Density-matrix bounds for the 1-fluorovinyl radical (H₂CCF) as the C1–C2 bond stretches, (5e, 5o)

The model geometry is planar Cs, with these bond lengths in Å: C1–C2 1.32; C2–F 1.30; C1–H1 1.09; C1–H2 1.09. Angles: F–C2–C1 131°, H1–C1–C2 120°, H2–C1–C2 121°. Dihedral: H1–C1–C2–F 180°. From there C1–C2 is set to r = 1.1, 1.32, 1.6, 1.9, 2.2, 2.6 and 3.3 Å, the pieces moving rigidly. At each point H is the Coulomb Hamiltonian of 5 electrons in the 5 natural orbitals of a ²A′ CASSCF/cc-pVDZ solution, with 9 inner orbitals (8 a′, 1 a″) kept full. This finite model is defined by its integrals in double precision, and its lower bounds say nothing about the continuum.

Orbitals at 1.32 Å (Cs labels; main atomic weights):
1 (a′): σ(C1–C2); C1 2p 38%, C2 2s 28%, C2 2p 22%
2 (a″): π(C1–C2); C1 2p 54%, C2 2p 45%
3 (a′): on C2; C2 2p 66%, C2 2s 23%
4 (a″): π*(C1–C2); C2 2p 51%, C1 2p 45%
5 (a′): σ*(C1–C2); C1 2p 26%, C2 2s 26%, C1 2s 23%

E(r) is H's lowest doublet eigenvalue, in millihartree (mEh) from −176.240 hartree. The correlation energy will mean its depth below Φ, the high-spin determinant of these orbitals with most weight in that state. How do the lower bounds hold up along this path, and what do they prove about its shape?

Energy bounds are rounded outwards (lower ones down, upper ones up). The gaps and percentages that follow come from the printed numbers.

⟨H⟩ is linear in the one- and two-electron density matrices (the moments), so its minimum under conditions that every state obeys is a lower bound, here certified in interval arithmetic. The minimizing moments are called the optimum. With annihilators a, occupations n = a†a and their total N, ⟨B†B⟩ ≥ 0 for any linear combination B of monomials aa (D), a†a† (Q) or a†a (G). For aaa (T1) or a†aa (T2), the three-electron terms cancel in ⟨B†B + BB†⟩ ≥ 0. With S_z = S = 1/2, the sum rules are ⟨X(N↑ − 3)⟩ = ⟨X(N↓ − 2)⟩ = ⟨XS₊⟩ = 0 for X = 1 or a†a.

Full CI gives the trial state Ψ (²A′), which is numerically exact, so the gaps below are the lower bounds' own slack.
r | natural occupations | weight of Φ | correlation energy | E ≤
1.1 Å | 1.99 1.96 1.00 0.04 0.01 | 0.97 | 40.6 | 42.678
1.32 Å | 1.98 1.92 1.00 0.08 0.02 | 0.94 | 59.0 | −59.214
1.6 Å | 1.96 1.83 1.00 0.17 0.03 | 0.88 | 89.6 | −16.484
1.9 Å | 1.93 1.68 1.00 0.32 0.07 | 0.79 | 130 | 62.876
2.2 Å | 1.88 1.50 1.00 0.50 0.13 | 0.68 | 171 | 120.22
2.6 Å | 1.94 1.17 1.00 0.83 0.06 | 0.47 | 191 | 131.768
3.3 Å | 1.95 1.05 1.00 0.95 0.05 | 0.39 | 235 | 126.769
At 2.6 Å and 3.3 Å, Φ is a poor reference. It may lie well above the Hartree–Fock determinant, which would make the relative gaps there look smaller.

Lower bounds, with each gap as a share of the correlation energy:
r | DQ | DQG | DQG+T1 | DQG+T1+T2
1.1 Å | −16.1 (145%) | 41.651 (2.5%) | 42.525 (0.38%) | 42.675 (0.0074%)
1.32 Å | −156.3 (165%) | −61.27 (3.5%) | −59.627 (0.70%) | −59.233 (0.032%)
1.6 Å | −190.7 (194%) | −20.99 (5.0%) | −17.635 (1.3%) | −16.649 (0.18%)
1.9 Å | −225 (221%) | 53.93 (6.9%) | 60.20 (2.1%) | 62.260 (0.47%)
2.2 Å | −275 (231%) | 100.65 (11%) | 113.24 (4.1%) | 117.16 (1.8%)
2.6 Å | −314 (233%) | 126.17 (2.9%) | 131.057 (0.37%) | 131.610 (0.083%)
3.3 Å | −400 (224%) | 122.83 (1.7%) | 126.716 (0.023%) | 126.766 (0.0013%)
mean seconds | 0.03 | 0.06 | 0.09 | 0.5

Next is the DQG optimum, uncertified. An eigenvalue is the least value of a condition's mean square over B with coefficients of norm 1 (– if above −10⁻⁵). At 2.2 Å another doublet is so close that the optimum may resemble a mixture of states.
r | DQG gap | largest difference from Ψ's occupations | T1 eigenvalue | T2 eigenvalue | gap closed by T1
1.1 Å | 1.027 | 0.0021 | −0.00090 | −0.0014 | 85%
1.32 Å | 2.056 | 0.0058 | −0.0021 | −0.0032 | 80%
1.6 Å | 4.506 | 0.014 | −0.0061 | −0.0094 | 74%
1.9 Å | 8.946 | 0.041 | −0.015 | −0.026 | 70%
2.2 Å | 19.57 | 0.35 | −0.034 | −0.041 | 64%
2.6 Å | 5.598 | 0.028 | −0.023 | −0.027 | 87%
3.3 Å | 3.939 | 0.022 | −0.025 | −0.031 | 99%

At 1.32 Å, Ψ has the leading weights |22100⟩ 0.944, |20120⟩ 0.029, |21110⟩ 0.011 (digits are occupations of that point's natural orbitals, in order). The DQG optimum violates T1, for example on orbitals 1 [σ(C1–C2)], 4 [π*(C1–C2)] and 5 [σ*(C1–C2)]. Take B₁ = a₅↓a₄↓a₁↑ and B₂ = a₅↓a₄↑a₁↓ (braces are anticommutators).
rounded mean of | Ψ | DQG
{B₁†, B₁} = n₁↑n₄↓n₅↓ + (1−n₁↑)(1−n₄↓)(1−n₅↓) = 1 − n₁↑ − n₄↓ − n₅↓ + n₁↑n₄↓ + n₁↑n₅↓ + n₄↓n₅↓ | 0.0020 | 0.0025
{B₂†, B₂} = n₁↓n₄↑n₅↓ + (1−n₁↓)(1−n₄↑)(1−n₅↓) | 0.0016 | 0.0010
{B₁†, B₂} = [n₅↓ + (1−n₅↓)]a†₁↑a†₄↓a₄↑a₁↓ = a†₁↑a†₄↓a₄↑a₁↓ | 0.0016 | 0.0023
In the last column the cross term's size exceeds the Cauchy–Schwarz limit √(0.0025×0.0010) = 0.0016. For B = B₁ − B₂, ⟨B†B + BB†⟩ = 0.0025 + 0.0010 − 2×0.0023 = −0.0011, against 0.0004 in Ψ. Alone, this 2×2 block gives E ≥ −61.25, closing 1.0% of the gap.

That optimum also violates T2, for example on orbitals 1 [σ(C1–C2)], 4 [π*(C1–C2)] and 5 [σ*(C1–C2)]. Take B₁ = a†₄↑a₅↓a₁↑ and B₂ = a†₄↓a₅↓a₁↓.
rounded mean of | Ψ | DQG
{B₁†, B₁} = n₁↑(1−n₄↑)n₅↓ + (1−n₁↑)n₄↑(1−n₅↓) = n₄↑ − n₁↑n₄↑ + n₁↑n₅↓ − n₄↑n₅↓ | 0.0027 | 0.0022
{B₂†, B₂} = n₁↓(1−n₄↓)n₅↓ + (1−n₁↓)n₄↓(1−n₅↓) | 0.0022 | 0.0016
{B₁†, B₂} = −[n₅↓ + (1−n₅↓)]a†₁↑a†₄↓a₄↑a₁↓ = −a†₁↑a†₄↓a₄↑a₁↓ | −0.0016 | −0.0023
In the last column the cross term's size exceeds the Cauchy–Schwarz limit √(0.0022×0.0016) = 0.0019. For B = B₁ + B₂, ⟨B†B + BB†⟩ = 0.0022 + 0.0016 − 2×0.0023 = −0.0008, against 0.0017 in Ψ. Alone, this 2×2 block gains next to nothing.

At 2.2 Å, where the DQG gap is largest in mEh, Ψ has the leading weights |22100⟩ 0.679, |20120⟩ 0.192, |12101⟩ 0.025. The DQG optimum violates T1, for example on orbitals 1 [σ(C1–C2)], 2 [π(C1–C2)] and 4 [π*(C1–C2)]. For B = a₄↑a₂↓a₁↓, {B†, B} = n₁↓n₂↓n₄↑ + (1−n₁↓)(1−n₂↓)(1−n₄↑) = 1 − n₁↓ − n₂↓ − n₄↑ + n₁↓n₂↓ + n₁↓n₄↑ + n₂↓n₄↑ has the mean 0.001 in Ψ, but −0.016 in that optimum. Alone, this inequality gives E ≥ 100.90, closing 1.3% of the gap.

That optimum also violates T2, for example on orbitals 1 [σ(C1–C2)] and 3, 5 [σ*(C1–C2)]. Take B₁ = a†₅↓a₃↑a₁↑ and B₂ = a†₁↓a₃↑a₁↑.
rounded mean of | Ψ | DQG
{B₁†, B₁} = n₁↑n₃↑(1−n₅↓) + (1−n₁↑)(1−n₃↑)n₅↓ = n₅↓ + n₁↑n₃↑ − n₁↑n₅↓ − n₃↑n₅↓ | 0.890 | 0.863
{B₂†, B₂} = n₁↑(1−n₁↓)n₃↑ + (1−n₁↑)n₁↓(1−n₃↑) | 0.025 | 0.001
{B₁†, B₂} = −[n₁↑n₃↑ − (1−n₁↑)(1−n₃↑)]a†₁↓a₅↓ = (1 − n₁↑ − n₃↑)a†₁↓a₅↓ | −0.074 | −0.085
In the last column the cross term's size exceeds the Cauchy–Schwarz limit √(0.863×0.001) = 0.029. For B = B₁ + 7B₂, ⟨B†B + BB†⟩ = 0.863 + 49×0.001 − 14×0.085 = −0.278, against 1.079 in Ψ. Alone, this 2×2 block gives E ≥ 100.71, closing 0.3% of the gap.

At 3.3 Å, Ψ has the leading weights |22100⟩ 0.390, |20120⟩ 0.344, |21110⟩ 0.239. The DQG optimum violates T1, for example on orbitals 1 [on C2], 2 [π(C1–C2)], 4 [π*(C1–C2)] and 5 [C2 2p]. Take B₁ = a₅↑a₂↓a₁↓ and B₂ = a₅↓a₄↑a₁↓.
rounded mean of | Ψ | DQG
{B₁†, B₁} = n₁↓n₂↓n₅↑ + (1−n₁↓)(1−n₂↓)(1−n₅↑) = 1 − n₁↓ − n₂↓ − n₅↑ + n₁↓n₂↓ + n₁↓n₅↑ + n₂↓n₅↑ | 0.000 | 0.002
{B₂†, B₂} = n₁↓n₄↑n₅↓ + (1−n₁↓)(1−n₄↑)(1−n₅↓) | 0.000 | 0.001
{B₁†, B₂} = [n₁↓ + (1−n₁↓)]a†₂↓a†₅↑a₅↓a₄↑ = a†₂↓a†₅↑a₅↓a₄↑ | 0.000 | 0.017
In the last column the cross term's size exceeds the Cauchy–Schwarz limit √(0.002×0.001) = 0.001. For B = B₁ − B₂, ⟨B†B + BB†⟩ = 0.002 + 0.001 − 2×0.017 = −0.031, against 0.000 in Ψ. Alone, this 2×2 block, the better of two tried, gives E ≥ 123.53, closing 18% of the gap.

One point's lower bound and another's upper bound enclose E(3.3 Å) − E(1.32 Å), which the trial energies put at 185.983.
conditions | at least | at most | width over that
DQG | 122.83 − (−59.214) = 182.044 | 126.769 − (−61.27) = 188.039 | 3.2%
DQG+T1 | 126.716 − (−59.214) = 185.93 | 126.769 − (−59.627) = 186.396 | 0.25%
DQG+T1+T2 | 126.766 − (−59.214) = 185.98 | 126.769 − (−59.233) = 186.002 | 0.012%
DQG proves that 1.32 Å is the lowest of these points in this orbital space, whereas DQ cannot rule out 1.6 Å, 1.9 Å, 2.2 Å, 2.6 Å or 3.3 Å.